A one-dimensional mixture of three Bose gases and one Fermi gas with contact repulsion

Spinless particles fill an infinite line, with ħ = 1, total density 1 and pair potentials λc δ(x − x′). We bound the ground-state energy per particle, E, at λ = 0.02, 0.2, 1 and 10.

Species | Density | Mass | c with A | c with B | c with C | c with D
A (boson) | 0.3 | 1 | 5 | 2 | 3 | 1
B (boson) | 0.3 | 1.25 | 2 | 8 | 1 | 2
C (boson) | 0.2 | 4 | 3 | 1 | 6 | 6
D (fermion) | 0.2 | 1 | 1 | 2 | 6 | –

Bounds on E and e(γ) are rounded outwards (lower ones down, upper ones up). Gaps come from the printed numbers.

A Lieb–Liniger gas of density n, inverse mass μ and coupling g has the energy density μn³e(γ)/2, with γ = g/(μn). Here e rises from γ at weak coupling to π²/3, and is enclosed from its integral equation, at the unrounded γ. The lowest state of any symmetry is bosonic, so this is a lower bound for any set of species that share μ and g. Split H into such pieces, where the μ's of those that hold a species add to at most its 1/mass, and the g's of those that hold a pair to at most its λc. The pieces' energies add to a lower bound. Like fermions never meet, so their coupling counts as ∞.

λ | Piece | n | μ | g | γ | e(γ) ≥ | Energy
0.02 | ABCD | 1 | 0.055 | 0.02 | 0.364 | 0.2790 | 0.00767
0.02 | AB | 0.6 | 0.21 | 0.02 | 0.159 | 0.1335 | 0.00303
0.02 | AC | 0.5 | 0.14 | 0.04 | 0.571 | 0.4090 | 0.00358
0.02 | BD | 0.5 | 0.028 | 0.02 | 1.43 | 0.8327 | 0.00146
0.02 | CD | 0.4 | 0.0525 | 0.06 | 2.86 | 1.313 | 0.00221
0.02 | A | 0.3 | 0.595 | 0.02 | 0.112 | 0.09694 | 0.00078
0.02 | B | 0.3 | 0.507 | 0.1 | 0.657 | 0.4588 | 0.00314
0.02 | D | 0.2 | 0.8645 | ∞ | ∞ | 3.289 | 0.01137
So E ≥ 0.0332. Unused coupling: CD 0.04.
0.2 | ABCD | 1 | 0.15 | 0.2 | 1.33 | 0.7923 | 0.0594
0.2 | AB | 0.6 | 0.22 | 0.2 | 1.52 | 0.8684 | 0.0206
0.2 | AC | 0.5 | 0.045 | 0.16 | 7.11 | 2.054 | 0.0058
0.2 | BD | 0.5 | 0.13 | 0.2 | 3.08 | 1.372 | 0.0111
0.2 | CD | 0.4 | 0.055 | 0.84 | 38.2 | 2.971 | 0.0052
0.2 | A | 0.3 | 0.585 | 0.44 | 2.51 | 1.213 | 0.0096
0.2 | B | 0.3 | 0.3 | 1 | 11.1 | 2.383 | 0.0097
0.2 | D | 0.2 | 0.665 | ∞ | ∞ | 3.289 | 0.0087
So E ≥ 0.130. Unused coupling: AC 0.24, CD 0.16.
1 | ABCD | 1 | 0.25 | 1 | 4.00 | 1.5844 | 0.1981
1 | AB | 0.6 | 0.31 | 1 | 5.38 | 1.8287 | 0.0612
1 | BD | 0.5 | 0.235 | 1 | 8.51 | 2.1931 | 0.0322
1 | A | 0.3 | 0.44 | 3 | 22.7 | 2.7830 | 0.0165
1 | B | 0.3 | 0.005 | 5 | 3330 | 3.2859 | 0.0002
1 | D | 0.2 | 0.515 | ∞ | ∞ | 3.2898 | 0.0068
So E ≥ 0.315. Unused coupling: AC 2, CC 5, CD 5.
10 | ABCD | 1 | 0.25 | 4.1 | 16.4 | 2.622 | 0.328
10 | ABD | 0.8 | 0.55 | 5.3 | 12.0 | 2.437 | 0.343
10 | AD | 0.5 | 0.2 | 0.6 | 6.00 | 1.918 | 0.024
So E ≥ 0.69. Unused coupling: AA 40, AB 10.6, AC 25.9, BB 70.6, BC 5.9, BD 10.6, CC 55.9, CD 55.9.

From above, a group of species shares one Lieb–Liniger wavefunction, with μ averaged over its particles and g over its pairs. Groups that overlap are independent, and add the mean field λc n n′ for each two of their species. Separate domains divide the line; n is then the density inside one, and its energy is weighted by its share.

λ | Group | Domain (share) | n | μ | g | γ | e(γ) ≤ | Energy
0.02 | A | 1 (1) | 0.3 | 1 | 0.1 | 0.333 | 0.2589 | 0.00350
0.02 | B | 1 (1) | 0.3 | 0.8 | 0.16 | 0.667 | 0.4641 | 0.00501
0.02 | C | 1 (1) | 0.2 | 0.25 | 0.12 | 2.40 | 1.182 | 0.00118
0.02 | D | 1 (1) | 0.2 | 1 | ∞ | ∞ | 3.290 | 0.01316
Mean field adds 0.01680, so E ≤ 0.0397.
0.2 | A | 1 (0.79) | 30/79 | 1 | 1 | 2.63 | 1.252 | 0.0271
0.2 | B | 1 (0.79) | 30/79 | 0.8 | 1.6 | 5.27 | 1.812 | 0.0314
0.2 | D | 1 (0.79) | 20/79 | 1 | ∞ | ∞ | 3.290 | 0.0211
0.2 | C | 2 (0.21) | 20/21 | 0.25 | 1.2 | 5.04 | 1.776 | 0.0403
Mean field adds 0.0911, so E ≤ 0.211.
1 | A | 1 (0.52) | 15/26 | 1 | 5 | 8.67 | 2.207 | 0.1102
1 | D | 1 (0.52) | 5/13 | 1 | ∞ | ∞ | 3.290 | 0.0487
1 | B | 2 (0.48) | 0.625 | 0.8 | 8 | 16.0 | 2.609 | 0.1223
1 | C | 2 (0.48) | 5/12 | 0.25 | 6 | 57.6 | 3.074 | 0.0133
Mean field adds 0.2404, so E ≤ 0.535.
10 | AB | 1 (0.63) | 20/21 | 0.9 | 42.5 | 49.6 | 3.041 | 0.745
10 | C | 2 (0.14) | 10/7 | 0.25 | 60 | 168 | 3.213 | 0.164
10 | D | 3 (0.23) | 20/23 | 1 | ∞ | ∞ | 3.290 | 0.249
So E ≤ 1.16.

Method | λ = 0.02 | λ = 0.2 | λ = 1 | λ = 10
E ≥, pieces of one species (0.04 s per λ) | 0.0228 | 0.056 | 0.083 | 0.09
E ≥, pieces of up to two species (0.1 s) | 0.0311 | 0.115 | 0.237 | 0.34
E ≥, pieces of up to three species (0.2 s) | 0.0329 | 0.125 | 0.298 | 0.61
E ≥, pieces of up to four species (0.2 s) | 0.0332 | 0.130 | 0.315 | 0.69
E ≤, all independent | 0.0397 | 0.225 | 0.924 | 8.50
E ≤, one group | 1.2995 | 1.300 | 1.300 | 1.30
E ≤, all apart | 0.1205 | 0.452 | 0.871 | 1.18
E ≤, best grouping | 0.0397 | 0.211 | 0.535 | 1.16
best gap/upper bound | 16% | 38% | 41% | 41%